Temple and Schur bounds for V₄ as a square with coupled diagonals

All 4 sites are V⁴⁺ (s = 1/2). H = Σ J Sᵢ·Sⱼ over 6 bonds (model values, cm⁻¹):
J = 120 on 1–3, 2–4, 3–4
J = 100 on 1–2, 1–4, 2–3
Bound E(S), the lowest energy of total spin S, and find the ground state's spin.

Bounds are rounded outwards (lower ones down, upper ones up), and the squared elements w and the terms of Schur's sum are rounded up. Errors and differences come from the printed numbers.

With S(…) summing spins, H is H₀ = 100 S₁·S₄ + 120 S(1,4)·S₃ + 100 S(1,3,4)·S₂ plus V = 20 S₂·S₄. If S(1,4) and S(1,3,4) have spins a and b, H₀ has Kambe's levels ε = −10 a(a+1) + 10 b(b+1) + 50 S(S+1) − 157.5. Also 20 S₂·S₄ ≥ −20×(1/2)×(1/2 + 1) = −15.

By Weyl, a sector's nth level is at least its nth ε − 15; ρ is this bound for n = 2. Its first Kambe state has ⟨H⟩ = η ≥ E, where each bond of V adds J × projection factors × the dot product of the groups it joins. V's squared elements w to other states follow from 6j symbols, and only nonzero ones are listed. Temple gives E ≥ η − Σw/(ρ − η) if η < ρ. The Schur complement gives E ≥ L if L < ρ and Σ w/(ε − 15 − L) ≤ η − L.

S = 1, 3 multiplets: (a, b) = (1, 1/2) at ε = −70, (0, 1/2) at −50, (1, 3/2) at −40.
  η = −70 + 20×(2/3)×(1/4) = −200/3, between −66.667 and −66.666, and ρ = −65.
  To (0, 1/2) at −50: w = 20²×1/48 < 8.334
  To (1, 3/2) at −40: w = 20²×1/18 < 22.23
  Temple: E ≥ −66.667 − 30.564/1.666 ≥ −85.02.
  Schur: L = −69.88 works, as 8.334/4.88 + 22.23/14.88 ≤ 1.708 + 1.494 = 3.202 ≤ 3.213.

S = 0, 2 multiplets: (a, b) = (1, 1/2) at ε = −170, (0, 1/2) at −150.
  η = −170 + 20×(2/3)×(−3/4) = −180, and ρ = −165.
  To (0, 1/2) at −150: w = 20²×3/16 = 75
  Temple: E ≥ −180 − 75/15 ≥ −185.00.
  Schur: L = −183.96 works, as 75/18.96 ≤ 3.956 ≤ 3.96.

Diagonalization certifies −69.143 ≤ E(1) ≤ −69.142. Errors from that upper end, relative to η − E ≈ −66.666 + 69.142 = 2.476, with Schur and Ritz keeping the lowest Kambe states exactly:
  Weyl: ≥ −85 (640%)
  Temple: ≥ −85.02 (641%)
  1 state: ≥ −69.88 (30%), ≤ −66.666 (100%)
  2 states: ≥ −70.05 (37%), ≤ −67.15 (80%)
Schur's bound holds at every size, but need not rise with it.
With the true second level, about −55.00, in place of ρ, Temple's formula would give −66.666 − 30.564/11.666 ≈ −69.29, an error of 6.0%.

For other spins Weyl gives E(2) ≥ 145 from (1, 3/2). So S = 0 is lowest, by between −69.143 + 180 = 110.857 and −69.142 + 183.96 = 114.818 cm⁻¹.